The curvature of the energy in N for hard-core bosons on a graph of seven sites and 15 bonds

The bonds ⟨ij⟩ are 1–2, 1–3, 1–4, 1–5, 2–3, 2–4, 2–5, 2–6, 3–4, 3–5, 3–6, 4–5, 4–6, 5–6, 6–7. N bosons, at most one to a site, have H = Σ [V nᵢnⱼ − t(bᵢ†bⱼ + bⱼ†bᵢ)]. With E(N) the lowest eigenvalue, is G = E(N + 1) + E(N − 1) − 2E(N) positive?
  (a) N = 2; t = 2 on 1–2, 1–3, 1–4, 1–5 and 1 elsewhere; V = 3 on 6–7, −2 on 2–6, 3–6, 4–6, 5–6 and −1 elsewhere
  (b) N = 2; t = 2 on 6–7 and 1 elsewhere; V = 6 on 2–6, 3–6, 4–6, 5–6, 6–7 and 2 elsewhere

Bounds are rounded outwards (lower ones down, upper ones up). Percentages come from the rounded numbers as printed.

(a) Take N = 1. No off-diagonal element is positive, so by Perron–Frobenius some ground state is nonnegative and has every symmetry. Up to the site permutations (2 3 4 5) and (2 3), the amplitudes (with their weights) are ψ₁ on 1000000 (1), ψ₂ on 0100000 (4), ψ₃ on 0000010 (1), ψ₄ on 0000001 (1). The weight w counts the configurations that share an amplitude. H is symmetric for the squared norm Σ wψ², and ⟨H⟩ = Σ wψ(Hψ)/Σ wψ². On the amplitudes, H acts as
  (Hψ)₁ = −8ψ₂
  (Hψ)₂ = −2ψ₁ − 3ψ₂ − ψ₃
  (Hψ)₃ = −4ψ₂ − ψ₄
  (Hψ)₄ = −ψ₃
For any positive ψ, the lowest level is a weighted average of the entry-by-entry ratios Hψ/ψ, as the overlap of ψ with that nonnegative ground state shows. So the least ratio is a lower bound (Barta), while ⟨H⟩ is an upper bound. ψ = (27, 21, 14, 3) gives Hψ = (−168, −131, −87, −14), with ratios of about −6.22, −6.24, −6.21, −4.67. The least gives E(1) ≥ −131/21 ≥ −6.2381, and ⟨H⟩ = (−4536 − 11004 − 1218 − 42)/(729 + 1764 + 196 + 9) = −8400/1349 ≤ −6.2268.

Take N = 2. The amplitudes (with their weights) are ψ₁ on 1100000 (4), ψ₂ on 1000010 (1), ψ₃ on 1000001 (1), ψ₄ on 0110000 (6), ψ₅ on 0100010 (4), ψ₆ on 0100001 (4), ψ₇ on 0000011 (1). Now
  (Hψ)₁ = −4ψ₁ − ψ₂ − 6ψ₄
  (Hψ)₂ = −4ψ₁ − ψ₃ − 8ψ₅
  (Hψ)₃ = −ψ₂ − 8ψ₆
  (Hψ)₄ = −4ψ₁ − 5ψ₄ − 2ψ₅
  (Hψ)₅ = −2ψ₂ − 3ψ₄ − 5ψ₅ − ψ₆
  (Hψ)₆ = −2ψ₃ − ψ₅ − 3ψ₆ − ψ₇
  (Hψ)₇ = −4ψ₆ + 3ψ₇
ψ = (39, 40, 9, 38, 34, 7, 3) gives Hψ = (−424, −437, −96, −414, −371, −76, −19), with ratios of about −10.87, −10.925, −10.67, −10.89, −10.91, −10.86, −6.33. The least gives E(2) ≥ −10.925, and ⟨H⟩ = (−66144 − 17480 − 864 − 94392 − 50456 − 2128 − 57)/(6084 + 1600 + 81 + 8664 + 4624 + 196 + 9) ≤ −10.8910.

Take N = 3. The amplitudes (with their weights) are ψ₁ on 1110000 (6), ψ₂ on 1100010 (4), ψ₃ on 1100001 (4), ψ₄ on 1000011 (1), ψ₅ on 0111000 (4), ψ₆ on 0110010 (6), ψ₇ on 0110001 (6), ψ₈ on 0100011 (4). Now
  (Hψ)₁ = −7ψ₁ − 2ψ₂ − 4ψ₅
  (Hψ)₂ = −3ψ₁ − 6ψ₂ − ψ₃ − 6ψ₆
  (Hψ)₃ = −ψ₂ − 4ψ₃ − ψ₄ − 6ψ₇
  (Hψ)₄ = −4ψ₃ + 3ψ₄ − 8ψ₈
  (Hψ)₅ = −6ψ₁ − 6ψ₅ − 3ψ₆
  (Hψ)₆ = −4ψ₂ − 2ψ₅ − 9ψ₆ − ψ₇
  (Hψ)₇ = −4ψ₃ − ψ₆ − 5ψ₇ − 2ψ₈
  (Hψ)₈ = −2ψ₄ − 3ψ₇ − 2ψ₈
ψ = (27, 38, 9, 4, 33, 40, 9, 3) gives Hψ = (−397, −558, −132, −48, −480, −587, −127, −41), with ratios of about −14.70, −14.68, −14.67, −12, −14.55, −14.675, −14.11, −13.67. The least gives E(3) ≥ −397/27 ≥ −14.7038, and ⟨H⟩ = (−64314 − 84816 − 4752 − 192 − 63360 − 140880 − 6858 − 492)/(4374 + 5776 + 324 + 16 + 4356 + 9600 + 486 + 36) ≤ −14.6453.

Hence G ≥ −14.7038 − 6.2381 − 2·(−10.891) = 0.8401 and G ≤ −14.6453 − 6.2268 − 2·(−10.925) = 0.9779, a range of 15% of the uncertified numerical value 0.908. So G > 0, and at any chemical potential μ strictly between −4.6529 and −3.8128, E − μN is lower at N = 2 than at 1 or 3.

(b) Take N = 1. Up to the site permutations (2 3 4 5) and (2 3), the amplitudes (with their weights) are ψ₁ on 1000000 (1), ψ₂ on 0100000 (4), ψ₃ on 0000010 (1), ψ₄ on 0000001 (1). Now
  (Hψ)₁ = −4ψ₂
  (Hψ)₂ = −ψ₁ − 3ψ₂ − ψ₃
  (Hψ)₃ = −4ψ₂ − 2ψ₄
  (Hψ)₄ = −2ψ₃
ψ = (10, 12, 12, 5) gives Hψ = (−48, −58, −58, −24), with ratios of about −4.8, −4.83, −4.83, −4.8. The least gives E(1) ≥ −29/6 ≥ −4.8334, and ⟨H⟩ = (−480 − 2784 − 696 − 120)/(100 + 576 + 144 + 25) = −816/169 ≤ −4.8284.

Take N = 2. The amplitudes (with their weights) are ψ₁ on 1100000 (4), ψ₂ on 1000010 (1), ψ₃ on 1000001 (1), ψ₄ on 0110000 (6), ψ₅ on 0100010 (4), ψ₆ on 0100001 (4), ψ₇ on 0000011 (1). Now
  (Hψ)₁ = −ψ₁ − ψ₂ − 3ψ₄
  (Hψ)₂ = −4ψ₁ − 2ψ₃ − 4ψ₅
  (Hψ)₃ = −2ψ₂ − 4ψ₆
  (Hψ)₄ = −2ψ₁ − 2ψ₄ − 2ψ₅
  (Hψ)₅ = −ψ₂ − 3ψ₄ + 3ψ₅ − 2ψ₆
  (Hψ)₆ = −ψ₃ − 2ψ₅ − 3ψ₆ − ψ₇
  (Hψ)₇ = −4ψ₆ + 6ψ₇
ψ = (22, 39, 33, 21, 18, 28, 10) gives Hψ = (−124, −226, −190, −122, −104, −163, −52), with ratios of about −5.64, −5.79, −5.76, −5.81, −5.78, −5.82, −5.2. The least gives E(2) ≥ −163/28 ≥ −5.8215, and ⟨H⟩ = (−10912 − 8814 − 6270 − 15372 − 7488 − 18256 − 520)/(1936 + 1521 + 1089 + 2646 + 1296 + 3136 + 100) = −5636/977 ≤ −5.7686.

Take N = 3. The amplitudes (with their weights) are ψ₁ on 1110000 (6), ψ₂ on 1100010 (4), ψ₃ on 1100001 (4), ψ₄ on 1000011 (1), ψ₅ on 0111000 (4), ψ₆ on 0110010 (6), ψ₇ on 0110001 (6), ψ₈ on 0100011 (4). Now
  (Hψ)₁ = 2ψ₁ − 2ψ₂ − 2ψ₅
  (Hψ)₂ = −3ψ₁ + 5ψ₂ − 2ψ₃ − 3ψ₆
  (Hψ)₃ = −2ψ₂ − ψ₃ − ψ₄ − 3ψ₇
  (Hψ)₄ = −4ψ₃ + 6ψ₄ − 4ψ₈
  (Hψ)₅ = −3ψ₁ + 3ψ₅ − 3ψ₆
  (Hψ)₆ = −2ψ₂ − 2ψ₅ + 10ψ₆ − 2ψ₇
  (Hψ)₇ = −2ψ₃ − 2ψ₆ − 2ψ₇ − 2ψ₈
  (Hψ)₈ = −ψ₄ − 3ψ₇ + 9ψ₈
ψ = (3, 7, 21, 10, 3, 4, 20, 5) gives Hψ = (−14, −28, −105, −44, −12, −20, −100, −25), with ratios of about −4.67, −4, −5, −4.4, −4, −5, −5, −5. The least gives E(3) ≥ −5, and ⟨H⟩ = (−252 − 784 − 8820 − 440 − 144 − 480 − 12000 − 500)/(54 + 196 + 1764 + 100 + 36 + 96 + 2400 + 100) ≤ −4.9346.

Hence G ≥ −5 − 4.8334 − 2·(−5.7686) = 1.7038 and G ≤ −4.9346 − 4.8284 − 2·(−5.8215) = 1.88, a range of 10% of the numerical value 1.769. So G > 0, and at any chemical potential μ strictly between −0.9352 and 0.7686, E − μN is lower at N = 2 than at 1 or 3.